Temple's bound with a proved gap for a 15-site piece of the square lattice in the Hubbard model

The sites, with one orbital each, lie on a square grid:

 1   2   3   4   5
 6   7       8   9
10  11  12  13  14
        15

The 19 nearest-neighbour bonds are 1–2–3–4–5, 6–7, 8–9, 10–11–12–13–14, 1–6, 2–7, 4–8, 5–9, 6–10, 7–11, 8–13, 9–14 and 12–15. The Hamiltonian is H = −t Σ hᵢⱼ + U Σ nᵢ↑nᵢ↓, where hᵢⱼ = Σσ (c†ᵢσ cⱼσ + h.c.) hops along a bond. Here t = 1 and U = 2, so energies are in units of t.

With five electrons and total spin 1/2, this finite lattice model has 27,300 multiplets, with energies E₀ ≤ E₁ ≤ …. We bound E₀ from both sides, using only products of the Hamiltonian with vectors.

Bounds are rounded outwards: lower ones (including Temple's ρ) down, and upper ones (the mean energies) up. Differences and percentages come from the printed numbers.

Temple's inequality says that a state with mean energy m and variance σ² gives E₀ ≥ m − σ²/(ρ − m), provided that m < ρ ≤ E₁. It follows from ⟨(H − E₀)(H − ρ)⟩ ≥ 0. A Ritz value for E₁ is an upper bound, so it can't serve as ρ. But the repulsion is positive, so no level Eⱼ falls as U grows, and at U = 0 all are known. The one-electron levels are ±2.6673, ±2.4142, ±1.8459, ±1.1498, ±1, ±0.4142, ±0.3950 and 0. Listing their occupations from the lowest up, the free doublets begin:

level | occupations | energy
E₀ | 221 | −12.0089
E₁ | 212 | −11.4406
E₂ | 2201 | −11.3128
E₃ | 122 | −11.1875
E₄ | 22001 | −11.1630
E₅–E₆ | 2111 | −10.7445

The free E₁ gives ρ = −11.441, but at U = 2 the best trial state has m = −11.3669111, which is above it. So start from E₅ ≥ −10.745 and raise U in steps, with the start and the steps planned from the numerical low spectrum up to the final U. Eⱼ ≥ x means that at most j levels lie below x, so finding i of them in a window under x leaves at most j − i below the window, there and at all larger U. Residuals verify each value to 10⁻⁴ (0.7 s in all, without the planning).

U | known | eigenvalues found below that | conclusion
1.05 | E₅ ≥ −10.745 | −10.7580, −10.78592 | E₃ ≥ −10.787
1.65 | E₃ ≥ −10.787 | −10.7907 | E₂ ≥ −10.791
1.95 | E₂ ≥ −10.791 | −10.7993 | E₁ ≥ −10.800

So ρ = −10.800 is valid at U = 2, whereas such a chain from E₂ or E₃ is estimated to end near −11.34 or −11.22. The trial states are Lanczos vectors grown from the free ground doublet, which has Σ⟨nᵢ↑nᵢ↓⟩ = 2×0.0160 + 2×0.0345 + 0.0074 + 2×0.0422 + 2×0.0525 + 2×0.0142 + 2×0.0388 + 0.0211 + 0.0008 = 0.4257, and so m ≈ −12.0089 + 2×0.4257. The tridiagonal matrix begins with −11.16, −3.88, −3.23, 1.47, −1.11 on its diagonal and 1.15, 2.67, 4.40, 5.71 beside it. Lehmann's bound is Temple's for the vector of the same Krylov space that makes it highest. Widths are shares of the 0.210 that m gains in all.

Lanczos steps | m ≥ E₀ | σ² | ρ − m | Temple | width | Lehmann | width
0 | −11.157 | 1.31 | 0.357 | −14.9 | 1782% | −14.9 | 1782%
1 | −11.333 | 0.164 | 0.533 | −11.65 | 151% | −11.61 | 132%
2 | −11.356 | 0.0608 | 0.556 | −11.47 | 54% | −11.432 | 36%
3 | −11.362 | 0.0192 | 0.562 | −11.397 | 17% | −11.386 | 11%
4 | −11.3651 | 0.00867 | 0.5651 | −11.381 | 7.6% | −11.3739 | 4.2%
6 | −11.36655 | 0.00152 | 0.56655 | −11.3693 | 1.3% | −11.3680 | 0.69%
8 | −11.36682 | 0.000331 | 0.56682 | −11.36741 | 0.28% | −11.36710 | 0.13%
10 | −11.366881 | 0.000092 | 0.566881 | −11.36705 | 0.080% | −11.366946 | 0.031%
12 | −11.366899 | 0.000045 | 0.566899 | −11.366979 | 0.038% | −11.366920 | 0.010%
15 | −11.3669111 | 0.0000062 | 0.5669111 | −11.366923 | 0.0057% | −11.366915 | 0.0019%

Taking E₀ ≈ −11.3669111, after one step the upper bound is off by 0.034 and Temple's by 0.28. The inequality allows the admixed states to sit at ρ, 0.567 above E₀, while their typical excitation energy σ²/(m − E₀) is 0.164/0.034 ≈ 4.8. Temple's last bound is −11.366923, and Lehmann's best gives −11.366915 ≤ E₀ ≤ −11.3669111. This doublet is nondegenerate, with the next at least 0.5669111 higher.